# What squares of pair operators can't prove: two C–C π bonds of triacetylene

Triacetylene (C₆H₂, SMILES C#CC#CC#C, with its heavy atoms numbered from the left). It lies along z. Bond lengths in Å: C1–C2 1.21. We keep 4 electrons in 6 localized RHF/6-31G* orbitals, and freeze the other 34. Filled in the mean field: 1 = πx(C1–C2), 2 = πy(C1–C2). Empty: 3 = πx*(C1–C2), 4 = πy*(C1–C2), 5 = outer πy(C1–C2), 6 = outer πx(C1–C2). Outer orbitals lie beyond the valence shells.

H = Σ h_pq E_pq + ½ Σ (pq|rs) (E_pq E_rs − δ_qr E_ps), where E_pq = a†_p↑ a_q↑ + a†_p↓ a_q↓. It is defined by these rounded integrals, in units of 10 millihartree, with h_pq = h_qp and (pq|rs) = (qp|rs) = (rs|pq). Any others are zero.
h11 = −175, h22 = −175, h33 = −138, h44 = −138, h55 = −74, h66 = −74, h13 = 2, h16 = 26, h24 = 2, h25 = 26
(11|11) = 47, (11|22) = 44, (11|33) = 48, (11|44) = 45, (11|55) = 39, (11|66) = 42, (22|22) = 47, (22|33) = 45, (22|44) = 48, (22|55) = 42, (22|66) = 39, (33|33) = 51, (33|44) = 47, (33|55) = 40, (33|66) = 42, (44|44) = 51, (44|55) = 42, (44|66) = 40, (55|55) = 40, (55|66) = 37, (66|66) = 40
(12|12) = 2, (13|13) = 13, (14|14) = 1, (15|15) = 1, (16|16) = 7, (23|23) = 1, (24|24) = 13, (25|25) = 7, (26|26) = 1, (34|34) = 2, (35|35) = 1, (36|36) = 5, (45|45) = 5, (46|46) = 1, (56|56) = 2
(11|13) = −1, (11|16) = −9, (11|24) = −1, (11|25) = −8, (11|36) = −1, (11|45) = −1, (22|13) = −1, (22|16) = −8, (22|24) = −1, (22|25) = −9, (22|36) = −1, (22|45) = −1, (33|16) = −10, (33|25) = −9, (33|36) = −2, (33|45) = −1, (44|16) = −9, (44|25) = −10, (44|36) = −1, (44|45) = −2, (55|13) = 2, (55|16) = −7, (55|24) = 2, (55|25) = −7, (55|36) = −2, (55|45) = −2, (66|13) = 2, (66|16) = −7, (66|24) = 2, (66|25) = −7, (66|36) = −2, (66|45) = −2
(12|34) = 2, (12|56) = 1, (13|24) = 10, (13|36) = −5, (13|45) = −4, (14|23) = 1, (15|26) = 1, (16|25) = 5, (16|36) = 2, (16|45) = 1, (24|36) = −4, (24|45) = −5, (25|36) = 1, (25|45) = 2, (34|56) = 1, (35|46) = 1, (36|45) = 3

Proved bounds are rounded outwards, and gaps and percentages come from the printed numbers. Means, estimates and other approximate numbers below are rounded one at a time, so a list of them can miss its exact total in the last digit, and one that shows as zero may just be small.

A lower bound L on the lowest energy E of 4 electrons is proved by writing H − L as a sum of squares |A|² = A†A, plus terms that vanish for 4 electrons. Suppose that each A is a linear combination of annihilators and products of two annihilators, or is the adjoint of one. These are the D and Q conditions on the two-electron density matrix. How high can L be? It can't exceed the mean of H under any linear rule for taking means that gives 1 the mean 1, those vanishing terms the mean 0, and each such square a nonnegative mean, even if no state has those means. The aim is to build such a rule by hand, with as low an energy as possible, and then to find a square of another type that rules it out.

## How pairs couple

The mean-field determinant Φ = |220000⟩ has the energy −2·175 − 2·175 + 47 + 47 + 4·44 − 2·2 = −434. Let P_pp = a_p↓ a_p↑ and P_pq = a_q↓ a_p↑ + a_p↓ a_q↑ remove singlet pairs, and let R_pq = (√2 a_q↑ a_p↑, a_q↓ a_p↑ + a_q↑ a_p↓, √2 a_q↓ a_p↓) remove a triplet pair. Write P12 for P_pq with p = 1 and q = 2, and so on. Each of these operators with p ≠ q is √2 times a normalized one.

H moves a normalized pair from the filled orbitals i, j to the empty orbitals a, b with the amplitude (ia|jb) + (ib|ja) for a singlet and (ia|jb) − (ib|ja) for a triplet, except that each doubly occupied orbital brings a factor 1/√2. Where that factor occurs once, we use 0.7, which keeps the numbers rational and just shrinks that excitation by 1%.

| singlet from | to 33 | to 34 | to 35 | to 36 | to 44 | to 45 | to 46 | to 55 | to 56 | to 66 |
| --- | --- | --- | --- | --- | --- | --- | --- | --- | --- | --- |
| 11 | 13 | 0 | 0 | 0 | 1 | 0 | 0 | 1 | 0 | 7 |
| 12 | 0 | 11 | 0 | 0 | 0 | 0 | 0 | 0 | 6 | 0 |
| 22 | 1 | 0 | 0 | 0 | 13 | 0 | 0 | 7 | 0 | 1 |

| triplet from | to 34 | to 35 | to 36 | to 45 | to 46 | to 56 |
| --- | --- | --- | --- | --- | --- | --- |
| 12 | 9 | 0 | 0 | 0 | 0 | −4 |

## A density matrix that no state has

In a real state, each excitation with the amplitude t has to be paid for with a probability t² of being excited. But pair operators can't tell whether several excitations share the same probability. Choose some filled orbitals and as many empty ones, and let Ω be Φ with all the electrons of the first moved into the second. Match the pairs in the first set one-to-one with those in the second, singlets with singlets and triplets with triplets, and let χ be the sum of those pair excitations of Φ, each with the sign that lowers the energy. Then take means with
ρ = (|Φ⟩⟨Φ| + t |χ⟩⟨Φ| + t |Φ⟩⟨χ| + t² |Ω⟩⟨Ω|)/(1 + t²).
With two or more orbitals in each set, this isn't a positive operator. But if A removes two electrons, with the vectors of coefficients x on the chosen filled pairs and y on the chosen empty ones, then |AΦ| ≥ |x|, |AΩ| ≥ |y| and |⟨Aχ|AΦ⟩| ≤ |x||y|. So the mean of |A|² is at least (|x| − t|y|)²/(1 + t²) ≥ 0. The same holds if A adds two, with x and y exchanged, and operators that add or remove one electron don't see χ at all. With v = −⟨χ|H|Φ⟩, which is the sum of the sizes of the matched amplitudes with each triplet counted three times, and Δ for the energy of Ω above Φ, the mean of H lies (2tv − t²Δ)/(1 + t²) below that in Φ. The best t makes this √(Δ²/4 + v²) − Δ/2. Of the choices that empty just one orbital, the table has only the main ones.

| emptied | filled | v for the best matching | Δ | lowering |
| --- | --- | --- | --- | --- |
| 1 | 3 | 13 | 84 | 1.97 |
| 2 | 4 | 13 | 84 | 1.97 |
| 12 | 34 | 13 + 11 + 13 + 3·9 = 64 | 168 | 21.60 |
| 12 | 35 | 13 + 7 = 20 | 259 | 1.54 |
| 12 | 36 | 13 + 1 = 14 | 259 | 0.75 |
| 12 | 45 | 1 + 13 = 14 | 259 | 0.75 |
| 12 | 46 | 7 + 13 = 20 | 259 | 1.54 |
| 12 | 56 | 7 + 6 + 7 + 3·4 = 32 | 362 | 2.81 |

The best choice has Ω = |002200⟩ and
χ = (−P33†P11 − 0.5 P34†P12 − P44†P22 − 0.5 R34†·R12) Φ.
The best t is the unrounded lowering divided by v, so take t = 0.34. The mean of H is then −434 − 24.0992/1.1156 ≤ −455.60, and no proof from these squares can give a higher L.

For comparison, diagonalizing gives E ≈ −440.84, and solving the semidefinite program shows that the best such proof gives L ≈ −458.18 (both computed, not proved). So the true correlation energy is about 6.84, these squares allow 24.18, and ρ accounts for 85% of the difference.

## Looking for a square that it makes negative

The flaw in ρ is that one rare event, Ω, supports many excitations at once. An operator that undoes one electron's excitation can see that, because it meets every pair excitation that this electron is part of. So try squares of A + Σ c B, where A is E_ia, or the spin vector S_ia = ½ a_i† σ a_a with σ the Pauli matrices, and each B is an excitation E_bj or S_bj. Here i and j are among the orbitals that Ω empties, and a and b among those that it fills. Leaving out the factor 1/(1 + t²), the mean of |E_ia|² is 2t², from Ω, that of |E_bj|² is 2, from Φ, and that of E_ia†E_bj is t m, where m = ⟨χ|E_ai E_bj|Φ⟩. Different B have no cross terms. The best coefficients are therefore c = −t m/2, and leave (2 − Σ m²/2) t². For spin vectors, with m = ⟨χ|S_ai·S_bj|Φ⟩, each 2 becomes 1.5.

| A | m | lowest mean, divided by t² |
| --- | --- | --- |
| E13 | −2 with E31, −4 with E42 | −8.00 |
| E24 | −4 with E31, −2 with E42 | −8.00 |

The lowest mean is exactly zero for the other choices of A, which are E14, E23, S13, S14, S23 and S24.

So ρ fails the G condition. Take the square |E13 + 0.34 E31 + 0.68 E42|². Its values in Φ, between Φ and χ, and in Ω are 1.156, −3.4 and 2, so its mean is
(1.156 − 6.8 t + 2 t²)/(1 + t²) ≈ −0.83.
A square can't have a negative mean in any state, so no state, pure or mixed, has the one- and two-electron density matrices of ρ.

## What such squares add to the proof

A square can raise L only if it is negative under every rule that reaches L, and it stays useful in a tight proof only if it is nearly zero in the true ground state. These can pull apart, so beside each of the most negative ones, up to five in all, try the same operators with the coefficients that make it smallest in the ground state. The last column is the rise in the best L when that one square is allowed too (computed, not proved).

| operator to square | mean with ρ | mean in the ground state | rise in L |
| --- | --- | --- | --- |
| E13 + 0.34 E31 + 0.68 E42 | −0.829 | 0.707 | 3.33 |
| E13 + 0.12 E31 + 0.13 E42 | −0.200 | 0.003 | 4.30 |
| E24 + 0.68 E31 + 0.34 E42 | −0.829 | 0.707 | 3.33 |
| E24 + 0.13 E31 + 0.12 E42 | −0.200 | 0.003 | 4.30 |

## Result

It is proved that squares of pair operators alone can't give a bound above −455.60 for this Hamiltonian, which is about 148 millihartree below the computed E. With all the squares in the last table they would give about −450.98, and with every square of a one-electron operator (the full G condition) about −441.07.

# The same method for 8 electrons in 6 orbitals of guanidine

Guanidine (CH₅N₃, SMILES NC(N)=N, with its heavy atoms numbered from the left). Bond lengths in Å: C–N4 1.27; N1–H5 1.01. We keep 8 electrons in 6 delocalized RHF/6-31G orbitals, named by their main parts, and freeze the other 24. Filled in the mean field: 1 = σ(N1–H5), 2 = sp(N1) + π(C–N4), 3 = sp(N4), 4 = sp(N1) − π(C–N4). Empty: 5 = π*(C–N4), 6 = σ*(N1–H5). Only the repulsion integrals that round to at least 20 millihartree in size are kept, and the mean field of the others is included in h.

H = Σ h_pq E_pq + ½ Σ (pq|rs) (E_pq E_rs − δ_qr E_ps), where E_pq = a†_p↑ a_q↑ + a†_p↓ a_q↓. It is defined by these rounded integrals, in units of 10 millihartree, with h_pq = h_qp and (pq|rs) = (qp|rs) = (rs|pq). Any others are zero.
h11 = −349, h22 = −301, h33 = −298, h44 = −290, h55 = −248, h66 = −239, h13 = −3, h16 = −34, h23 = 1, h24 = −5, h25 = 16, h26 = 2, h34 = 2, h35 = −2, h45 = −5, h56 = 1
(11|11) = 76, (11|22) = 42, (11|33) = 20, (11|44) = 34, (11|55) = 29, (11|66) = 68, (22|22) = 44, (22|33) = 30, (22|44) = 39, (22|55) = 39, (22|66) = 39, (33|33) = 71, (33|44) = 42, (33|55) = 41, (33|66) = 19, (44|44) = 42, (44|55) = 40, (44|66) = 32, (55|55) = 50, (55|66) = 27, (66|66) = 67
(12|12) = 3, (14|14) = 2, (16|16) = 17, (23|23) = 3, (24|24) = 15, (25|25) = 7, (26|26) = 2, (34|34) = 4, (35|35) = 3, (45|45) = 10
(11|13) = 3, (11|16) = 6, (11|23) = −4, (11|24) = 15, (11|25) = −4, (11|34) = −2, (11|45) = −8, (11|56) = −3, (22|16) = 8, (22|23) = −2, (22|24) = 7, (22|34) = −2, (22|45) = −4, (33|23) = 7, (33|24) = −13, (33|25) = −5, (33|34) = 3, (33|35) = 2, (33|45) = 13, (33|56) = 2, (44|16) = 6, (44|24) = −2, (44|25) = −3, (44|45) = 4, (55|16) = 4, (55|24) = −7, (55|25) = 5, (55|56) = 2, (66|13) = 2, (66|23) = −4, (66|24) = 13, (66|25) = −4, (66|34) = −2, (66|45) = −7, (66|56) = −3
(12|14) = 2, (12|16) = 2, (15|16) = −2, (16|24) = 5, (16|26) = −2, (16|45) = −3, (16|46) = −2, (23|24) = −4, (23|45) = 3, (24|25) = −2, (24|34) = −2, (24|45) = −8, (25|45) = −4, (34|35) = 3

A lower bound L on the lowest energy E of 8 electrons is proved by writing H − L as a sum of squares |A|² = A†A, plus terms that vanish for 8 electrons. Suppose that each A is a linear combination of annihilators and products of two annihilators, or is the adjoint of one.

## How pairs couple

The mean-field determinant Φ = |222200⟩ has the energy −2·349 − 2·301 − 2·298 − 2·290 + 76 + 44 + 71 + 42 + 4·42 + 4·20 + 4·34 + 4·30 + 4·39 + 4·42 − 2·3 − 2·2 − 2·3 − 2·15 − 2·4 = −1469.

| singlet from | to 55 | to 56 | to 66 |
| --- | --- | --- | --- |
| 11 | 0 | −2.8 | 17 |
| 12 | 0 | 0 | −2.8 |
| 13 | 0 | 0 | 0 |
| 14 | 0 | −3 | −2.8 |
| 22 | 7 | 0 | 2 |
| 23 | 0 | 0 | 0 |
| 24 | −5.6 | 0 | 0 |
| 33 | 3 | 0 | 0 |
| 34 | 0 | 0 | 0 |
| 44 | 10 | 0 | 0 |

| triplet from | to 56 |
| --- | --- |
| 12 | 0 |
| 13 | 0 |
| 14 | 3 |
| 23 | 0 |
| 24 | 0 |
| 34 | 0 |

## A density matrix that no state has

Of the choices that empty just one orbital, the table has only the main ones.

| emptied | filled | v for the best matching | Δ | lowering |
| --- | --- | --- | --- | --- |
| 1 | 6 | 17 | 193 | 1.49 |
| 4 | 5 | 10 | 90 | 1.10 |
| 12 | 56 | 17 + 7 = 24 | 319 | 1.80 |
| 13 | 56 | 17 + 3 = 20 | 312 | 1.28 |
| 14 | 56 | 17 + 3 + 10 + 3·3 = 39 | 279 | 5.35 |
| 23 | 56 | 7 | 314 | 0.16 |
| 24 | 56 | 2 + 10 = 12 | 241 | 0.60 |
| 34 | 56 | 10 | 350 | 0.29 |

The best choice has Ω = |022022⟩ and
χ = (−P66†P11 + 0.5 P56†P14 − P55†P44 − 0.5 R56†·R14) Φ.
The best t is the unrounded lowering divided by v, so take t = 0.14. The mean of H is then −1469 − 5.4516/1.0196 ≤ −1474.34, and no proof from these squares can give a higher L.

For comparison, diagonalizing gives E ≈ −1472.72, and solving the semidefinite program shows that the best such proof gives L ≈ −1475.92 (both computed, not proved). So the true correlation energy is about 3.72, these squares allow 6.92, and ρ accounts for 51% of the difference.

## Looking for a square that it makes negative

| A | m | lowest mean, divided by t² |
| --- | --- | --- |
| E16 | −2 with E61, 4 with E54 | −8.00 |
| E45 | 4 with E61, −2 with E54 | −8.00 |

The lowest mean is exactly zero for the other choices of A, which are E15, E46, S15, S16, S45 and S46.

So ρ fails the G condition. Take the square |E16 + 0.14 E61 − 0.28 E54|². Its values in Φ, between Φ and χ, and in Ω are 0.196, −1.4 and 2, so its mean is
(0.196 − 2.8 t + 2 t²)/(1 + t²) ≈ −0.15.
A square can't have a negative mean in any state, so no state, pure or mixed, has the one- and two-electron density matrices of ρ.

## What such squares add to the proof

The last column is the rise in the best L when that one square is allowed too (computed, not proved).

| operator to square | mean with ρ | mean in the ground state | rise in L |
| --- | --- | --- | --- |
| E16 + 0.14 E61 − 0.28 E54 | −0.154 | 0.129 | 0.41 |
| E16 + 0.09 E61 − 0.03 E54 | −0.026 | 0.001 | 0.92 |
| E45 − 0.28 E61 + 0.14 E54 | −0.154 | 0.132 | 0.32 |
| E45 − 0.03 E61 + 0.11 E54 | −0.029 | 0.006 | 0.21 |

## Result

It is proved that squares of pair operators alone can't give a bound above −1474.34 for this Hamiltonian, which is about 16 millihartree below the computed E. With all the squares in the last table they would give about −1474.51, and with every square of a one-electron operator (the full G condition) about −1472.81.